Barta and Temple with polynomials for a Coulomb-plus-linear potential in a ball

(a) A particle in the unit ball, with ψ = 0 on the boundary, has H = −∇² + V with V = −1/r − 4r (ħ²/2m = 1). E₀ is its lowest energy. Enclose E₀.
(b) As in (a), with V = −3/r − 4r.
(c) As in (a), with V = −6/r − 4r.

Bounds are rounded outwards (lower ones down, upper ones up), the second level without V is rounded down, and energy variances are rounded up. Gaps and percentages come from the rounded numbers as printed.

(a) The ground state has no node, so work among radial states. Here ∇²ψ = ψ″ + 2ψ′/r, with weight r².

If ψ > 0 inside, Barta's inequality gives E₀ ≥ inf U, where U = Hψ/ψ.

For ψ = (1 − r)(1 + r/3) = 1 − 2r/3 − r²/3, Hψ = 1/(3r) + 8/3 − 11r/3 + 8r²/3 + 4r³/3, and
  r(1 − r)(3 + r)(U − 11/3) = 1 − 3r − 11r²/3 + 35r³/3 + 4r⁴ = (r − 1/3)²(125/54 + 43r/3 + 4r²) + (169/54)(r − 19/39)² ≥ 0
so E₀ ≥ 11/3 > 3.6666.

For ψ = (1 − r)(1 + r/2 − 2r²/3) = 1 − r/2 − 7r²/6 + 2r³/3, Hψ = 15/2 − 65r/6 + 4r²/3 + 14r³/3 − 8r⁴/3, and
  (6 + 3r − 4r²)(U − 149/30) = 76/5 − 349r/10 + 118r²/15 + 16r³ = (r − 7/10)²(454/15 + 16r) + (277/750 − 11r/30) ≥ 0
so E₀ ≥ 149/30 > 4.9666.

Without V the second level of this sector is 4π² > 39. As for hydrogen, −(1/10)∇² − 1/r ≥ −(1/2)²/(1/10) = −5/2, which leaves 9/10 of the kinetic energy. As
  V + 1/r + 4 = 4 − 4r = 4(1 − r) ≥ 0
H's second level is E₁ ≥ 351/10 − 5/2 − 4 > 28 = ρ. If E₁ ≥ ρ, then (H − E₀)(H − ρ) ≥ 0, so a state of mean energy η < ρ and variance σ² gives Temple's bounds η − σ²/(ρ − η) ≤ E₀ ≤ η.

For ψ = 1 − r/2 − 7r²/6 + 2r³/3, (H − 5)ψ = 5/2 − 25r/3 + 43r²/6 + 4r³/3 − 8r⁴/3. Averaging over the normalized measure, ⟨rⁿ⟩ = 3/(n + 3). Then
  ‖ψ‖² = ⟨1 − r − 25r²/12 + 5r³/2 + 25r⁴/36 − 14r⁵/9 + 4r⁶/9⟩ = 1 − 3/4 − 5/4 + 5/4 + 25/84 − 7/12 + 4/27 = 85/756
  (ψ, (H − 5)ψ) = ⟨5/2 − 115r/12 + 101r²/12 + 329r³/36 − 69r⁴/4 + 41r⁵/9 + 4r⁶ − 16r⁷/9⟩ = 5/2 − 115/16 + 101/20 + 329/72 − 207/28 + 41/24 + 4/3 − 8/15 = 239/5040
  ‖(H − 5)ψ‖² = ⟨25/4 − 125r/3 + 1895r²/18 − 1015r³/9 + 569r⁴/36 + 572r⁵/9 − 328r⁶/9 − 64r⁷/9 + 64r⁸/9⟩ = 25/4 − 125/4 + 379/6 − 1015/18 + 569/84 + 143/6 − 328/27 − 32/15 + 64/33 = 1781/41580
so η = 5 + (239/5040)/(85/756) = 9217/1700 and σ² = (1781/41580)/(85/756) − (717/1700)² < 0.204. Thus E₀ ≥ 9217/1700 − 0.204/(28 − 9217/1700) > 5.4127.

So 5.4127 ≤ E₀ ≤ 5.4218, a gap of 0.092% of the kinetic energy (9.89). Numerically (uncertified) E₀ ≈ 5.41574. On the same scale the lower bounds 3.6666, 4.9666 and 5.4127 miss it by 18%, 4.5% and 0.031%, and the upper by 0.061%.

(b) For ψ = (1 − r)(1 − r/2) = 1 − 3r/2 + r²/2, Hψ = 3/2 − 11r/2 + 6r² − 2r³, and
  (2 − r)(U + 1) = 5 − 9r + 4r² = (1 − r)(5 − 4r) ≥ 0
so E₀ ≥ −1.

For ψ = (1 − r)(1 − r/2 + r²/20) = 1 − 3r/2 + 11r²/20 − r³/20, Hψ = 6/5 − 101r/20 + 123r²/20 − 11r³/5 + r⁴/5, and
  (1 − r)(20 − 10r + r²)(U + 7/30) = 86/3 − 108r + 3767r²/30 − 1327r³/30 + 4r⁴ = (r − 3/5)²[(1 − r)(1063/30 − 4r) + 703/75] + 32(r − 5/8)² + (68/1875 − 9r/250) ≥ 0
so E₀ ≥ −7/30 > −0.2334.

As for hydrogen, −(1/4)∇² − 3/r ≥ −(3/2)²/(1/4) = −9, which leaves 3/4 of the kinetic energy. As
  V + 3/r + 4 = 4 − 4r = 4(1 − r) ≥ 0
H's second level is E₁ ≥ 117/4 − 9 − 4 > 16 = ρ.

For ψ = 1 − 3r/2 + r²/2, Hψ = 3/2 − 11r/2 + 6r² − 2r³. Averaging over the normalized measure, ⟨rⁿ⟩ = 3/(n + 3). Then
  ‖ψ‖² = ⟨1 − 3r + 13r²/4 − 3r³/2 + r⁴/4⟩ = 1 − 9/4 + 39/20 − 3/4 + 3/28 = 2/35
  (ψ, Hψ) = ⟨3/2 − 31r/4 + 15r² − 55r³/4 + 6r⁴ − r⁵⟩ = 3/2 − 93/16 + 9 − 55/8 + 18/7 − 3/8 = 1/112
  ‖Hψ‖² = ⟨9/4 − 33r/2 + 193r²/4 − 72r³ + 58r⁴ − 24r⁵ + 4r⁶⟩ = 9/4 − 99/8 + 579/20 − 36 + 174/7 − 9 + 4/3 = 13/840
so η = (1/112)/(2/35) = 5/32 and σ² = (13/840)/(2/35) − (5/32)² = 757/3072. Thus E₀ ≥ 5/32 − (757/3072)/(16 − 5/32) = 214/1521 > 0.1406.

So 0.1406 ≤ E₀ ≤ 0.1563, a gap of 0.15% of the kinetic energy (10.4). Numerically (uncertified) E₀ ≈ 0.14752. On the same scale the lower bounds −1.0000, −0.2334 and 0.1406 miss it by 11%, 3.7% and 0.067%, and the upper by 0.084%.

(c) For ψ = (1 − r)(1 − 2r + 2r²) = 1 − 3r + 4r² − 2r³, Hψ = −6 − 4r + 24r² − 16r³ + 8r⁴, and
  (1 − r)(1 − 2r + 2r²)(U + 15) = 9 − 49r + 84r² − 46r³ + 8r⁴ = 8(r² − 23r/8 + 21/20)² + (43/40)(r − 14/43)² + 71/1075 ≥ 0
so E₀ ≥ −15.

As for hydrogen, −(1/2)∇² − 6/r ≥ −3²/(1/2) = −18, which leaves 1/2 of the kinetic energy. As
  V + 6/r + 4 = 4 − 4r = 4(1 − r) ≥ 0
H's second level is E₁ ≥ 39/2 − 18 − 4 > −3 = ρ.

For ψ = 1 − 7r/3 + 2r² − 2r³/3, (H + 9)ψ = −4/(3r) + 11 − 29r + 94r²/3 − 14r³ + 8r⁴/3. Averaging over the normalized measure, ⟨rⁿ⟩ = 3/(n + 3). Then
  ‖ψ‖² = ⟨1 − 14r/3 + 85r²/9 − 32r³/3 + 64r⁴/9 − 8r⁵/3 + 4r⁶/9⟩ = 1 − 7/2 + 17/3 − 16/3 + 64/21 − 1 + 4/27 = 11/378
  (ψ, (H + 9)ψ) = ⟨−4/(3r) + 127/9 − 172r/3 + 1097r²/9 − 1372r³/9 + 352r⁴/3 − 496r⁵/9 + 44r⁶/3 − 16r⁷/9⟩ = −2 + 127/9 − 43 + 1097/15 − 686/9 + 352/7 − 62/3 + 44/9 − 8/15 = −1/315
  ‖(H + 9)ψ‖² = ⟨16/(9r²) − 88/(3r) + 595/3 − 6494r/9 + 4703r²/3 − 19192r³/9 + 16672r⁴/9 − 1032r⁵ + 3268r⁶/9 − 224r⁷/3 + 64r⁸/9⟩ = 16/3 − 44 + 595/3 − 3247/6 + 4703/5 − 9596/9 + 16672/21 − 387 + 3268/27 − 112/5 + 64/33 = 7463/20790
so η = −9 + (−1/315)/(11/378) = −501/55 and σ² = (7463/20790)/(11/378) − (6/55)² = 3389/275. Thus E₀ ≥ −501/55 − (3389/275)/(−3 + 501/55) = −41123/3696 > −11.127.

So −11.127 ≤ E₀ ≤ −9.109, a gap of 15% of the kinetic energy (13.3). Numerically (uncertified) E₀ ≈ −9.1879. On the same scale the lower bounds −15.000 and −11.127 miss it by 44% and 15%, and the upper by 0.59%.